Bounds from closed walks for the mass-imbalanced Hubbard model on a two-dimensional net with four-rings, 8-rings and three sites per cell at n = 1

Spin-½ electrons move on an infinite two-dimensional lattice with sites A, B and C in each cell. Each cell's bonds, with the far end's cell offset in brackets, are of three types:
  α: A–B, with t↑ = 1, t↓ = 0.8
  β: A–B(0,1), B–A(0,1), with t↑ = 1, t↓ = 0.8
  γ: B–C, B–C(1,1), with t↑ = 1.5, t↓ = 1.2
Coordination numbers are 3 for A, 5 for B, and 2 for C.

  H = Σ_bonds [−t↑ T↑_ij − t↓ T↓_ij] + Σ_sites U d_i,

with T↑_ij = c†_i↑ c_j↑ + h.c., T↓_ij = c†_i↓ c_j↓ + h.c., n_i = n_i↑ + n_i↓ and d_i = n_i↑ n_i↓. Here U = 1. There is n = 1 electron per site, with any magnetization, and e is the ground-state energy per site. What do closed walks prove about e and ⟨d⟩?

Bounds are rounded outwards (lower ones down, upper ones up). Gaps come from the printed bounds, as does the percentage after “at least”, which is rounded down.

The Langer–Mattis bound. The lattice is bipartite, with A and C on one side and B on the other, so averaging over particle–hole conjugation makes every ⟨n_iσ⟩ = ½. Then b_iσ = (2n_i,−σ − 1)c_iσ has {b, b†} = 1 and ⟨{c, b†}⟩ = 0, so c and b obey Pauli's principle as two orbitals would. Since d = (c†b + b†c)/4 + n_σ/2, H is quadratic in them apart from U/4 per site, and a level ε of the spin-up hopping matrix gives the block [[ε, 5/36], [5/36, 0]] for spin up and 0.8 times that for spin down, with U shared in the ratio of the hoppings. Filling the negative levels gives
  e ≥ 0.25 − avg √(0.81ε² + 0.0625),
where avg is the mean over that matrix's spectrum. The Fermi sea of the mean hopping in a staggered magnetic field ±Δ has ⟨d_i⟩ = ¼ − m_i², m_i being its staggered shift of ⟨n_i↑⟩. With |U|m² ≥ 2Δm − Δ²/|U|,
  e ≤ 0.25 + Δ² − avg √(0.81ε² + Δ²).

At wave vector k the levels solve ε³ − (7.5 + 4 cos k₂ + 4.5 cos(k₁ + k₂) + 2 cos 2k₂)ε = 0. Let w count the walks of j steps to each site, weighted by the product of their t. Then Σw², averaged over the start, is M_2j = avg ε^2j.
  From A, by j:
    1: 1 on B(0,−1), B, B(0,1). Σw² = 3.
    2: 3 on A; 2 on A(0,−1), A(0,1); 1.5 on C(0,−1), C, C(0,1), C(1,0), C(1,1), C(1,2); 1 on A(0,−2), A(0,2). Σw² = 32.5.
    3: 11.5 on B; 10.5 on B(0,−1), B(0,1); 3 on B(0,−2), B(0,2); 2.25 on B(−1,−2), B(−1,−1), B(−1,0), B(1,0), B(1,1), B(1,2); 1 on B(0,−3), B(0,3). Σw² = 403.125.
    4: 32.5 on A; 25 on A(0,−1), A(0,1); 20.625 on C, C(1,1); 19.125 on 4 sites; 14.5 on A(0,−2), A(0,2); 6.75 on A(−1,−1), A(1,1); 4.5 on 8 sites; 4 on A(0,−3), A(0,3); 3.375 on 6 sites; 2.25 on 4 sites; 1.5 on 4 sites; 1 on A(0,−4), A(0,4). Σw² = 5425.3125.
  From B, by j:
    1: 1.5 on C, C(1,1); 1 on A(0,−1), A, A(0,1). Σw² = 7.5.
    2: 7.5 on B; 2.25 on B(−1,−1), B(1,1); 2 on B(0,−1), B(0,1); 1 on B(0,−2), B(0,2). Σw² = 76.375.
    3: 14.625 on C, C(1,1); 11.5 on A; 10.5 on A(0,−1), A(0,1); 3.375 on C(−1,−1), C(2,2); 3 on 6 sites; 2.25 on 6 sites; 1.5 on 4 sites; 1 on A(0,−3), A(0,3). Σw² = 898.6875.
    4: 76.375 on B; 34 on B(0,−1), B(0,1); 33.75 on B(−1,−1), B(1,1); 19 on B(0,−2), B(0,2); 9 on B(−1,−2), B(−1,0), B(1,0), B(1,2); 5.0625 on B(−2,−2), B(2,2); 4.5 on B(−1,−3), B(−1,1), B(1,−1), B(1,3); 4 on B(0,−3), B(0,3); 1 on B(0,−4), B(0,4). Σw² ≈ 11636.
  From C, by j:
    1: 1.5 on B(−1,−1), B. Σw² = 4.5.
    2: 4.5 on C; 2.25 on C(−1,−1), C(1,1); 1.5 on A(−1,−2), A(−1,−1), A(−1,0), A(0,−1), A, A(0,1). Σw² = 43.875.
    3: 14.625 on B(−1,−1), B; 3.375 on B(−2,−2), B(1,1); 3 on B(−1,−2), B(−1,0), B(0,−1), B(0,1); 1.5 on B(−1,−3), B(−1,1), B(0,−2), B(0,2). Σw² = 495.5625.
    4: 43.875 on C; 27 on C(−1,−1), C(1,1); 20.625 on A(−1,−1), A; 19.125 on 4 sites; 9 on C(0,−1), C(0,1); 5.0625 on C(−2,−2), C(2,2); 4.5 on 10 sites; 3.375 on 6 sites; 2.25 on 4 sites; 1.5 on 4 sites. Σw² ≈ 6210.2.
Carried on to j = 6, this gives M_2 = (3 + 7.5 + 4.5)/3 = 5, M_4 = (32.5 + 76.375 + 43.875)/3 = 611/12, M_6 = (403.125 + 898.6875 + 495.5625)/3 = 599.125, M_8 ≈ 7757.0, M_10 ≈ 107610 and M_12 ≈ 1570100. Numbers marked ≈ are rounded from exact fractions, which the later steps use.

In x = ε², the square root has negative even derivatives and positive odd ones. So Gauss's quadrature overestimates its mean, and Radau's, with an extra node at x = 0, underestimates it.
  One Gauss node, at M_2: e ≥ 0.25 − √(0.81 × 5 + 0.0625) ≥ −1.7780.
  One Radau node, at M_4/M_2 = 611/60 with weight M_2²/M_4 = 300/611, and Δ = 0.28: 0.25 + 0.0784 − (311/611) × 0.28 − (300/611)√(0.81 × 611/60 + 0.0784) gives e ≤ −1.2309.
More nodes are zeros of the orthogonal polynomials P_(j+1) = εP_j − a_j P_(j−1), with a_j = 5, 311/60, 58049/18660, ≈7.2448, ≈3.0974, ≈5.5377. An equation with ≈ has rounded coefficients, and the nodes solve the exact one. Each sum is of weight × square root, and its bound is certified from unrounded values.
  Gauss, to M_6: 3732x² − 49614x + 58049 = 0 at 1.296440 and 11.997772; 0.653916 × 1.054806 + 0.346084 × 3.127410 ≈ 1.772101, so e ≥ −1.5222.
  Radau, to M_8, Δ = 0.24: x² − 20.539x + 89.33 ≈ 0 at 6.25300 and 14.28597; 0.42037 × 0.24000 + 0.40839 × 2.26330 + 0.17124 × 3.41017 ≈ 1.60916, so e ≤ −1.3015.
  Gauss, to M_10: x³ − 23.636x² + 130.51x − 48.179 ≈ 0 at 0.39726, 7.91304 and 15.32610; 0.49907 × 0.61990 + 0.38790 × 2.54402 + 0.11303 × 3.53223 ≈ 1.69545, so e ≥ −1.4455.
  Radau, to M_12, Δ = 0.22: x³ − 29.174x² + 244.25x − 542.86 ≈ 0 at 3.53289, 9.54813 and 16.09304; 0.38307 × 0.22000 + 0.23173 × 1.70588 + 0.30829 × 2.78969 + 0.07691 × 3.61715 ≈ 1.61781, so e ≤ −1.3194.
Walks of 16 steps give −1.4178 ≤ e ≤ −1.3252, and of 24 steps give −1.3978 ≤ e ≤ −1.3287, and of 32 steps give −1.3927 ≤ e ≤ −1.3295, in <0.1 s. By Radau's rule the lower formula is at most −1.3904.

Anderson's bound instead spreads one cell of H − μN over equivalent terms of an operator h on the sites A00 A01 B01 C01 A02 C12, numbered from 1, and takes its lowest level over all particle numbers. Sites are named by position, so B10 is site B of cell (1,0). The best weights, at μ = 0.5, round to
  h = −0.8 T↓_23 − 1.6(T↓_13 + T↓_35)/2 − 2.4(T↓_34 + T↓_36)/2 − T↑_23 − 2(T↑_13 + T↑_35)/2 − 3(T↑_34 + T↑_36)/2 + 0.67(d_1 + d_5)/2 + 0.33 d_2 + d_3 + (d_4 + d_6)/2 − 0.33(n_1 + n_5)/2 − 0.17 n_2 − 0.5 n_3 − 0.5(n_4 + n_6)/2.
With 0, 1, 2, … electrons the lowest levels are about 0.00, −3.10, −5.38, −5.56, −5.72, −5.86, −6.003, −5.86, −5.72, −5.56, −5.38, −3.10, 0.00. The proved minimum gives e ≥ [−6.0026 + 0.5 × 3]/3 ≥ −1.5009.
Below, U varies, and the best bounds' gap is relative to |upper bound|.
U | Langer–Mattis | cluster | upper bound | gap
0.25 | −1.5187 | −1.6068 | −1.4894 | 2.0%
0.5 | −1.4723 | −1.5710 | −1.4353 | 2.6%
1 | −1.3927 | −1.5009 | −1.3295 | 4.8%
2 | −1.2566 | −1.3676 | −1.1313 | 11%
4 | −1.0387 | −1.1302 | −0.8131 | 28%
The cluster is better in no row. At large U the two formulas tend to −8.1/|U| and −4.05/|U|.

At U = 1, a Hartree–Fock state (local spins up to 0.33, a net spin of 0.17 per site) improves the upper bound to −1.3433, so at least 21% of the gap between the two 32-step bounds lies on the upper side. Thus −1.3927 ≤ e ≤ −1.3433. The lower bound comes from walks of 32 steps, by a separate certificate that is not shown. Since e is concave in U with slope ⟨d⟩, the chord to U = 4 gives ⟨d⟩ ≥ (−1.0387 + 1.3433)/3 ≥ 0.101, and that to U = 0 gives ⟨d⟩ ≤ (−1.3433 + 1.5748)/1 ≤ 0.232. The bound −1.5748 at U = 0 is from the same Gauss rule. Uncertified, the 32-step lower bound's slope is 0.149, and the best trial state has 0.198.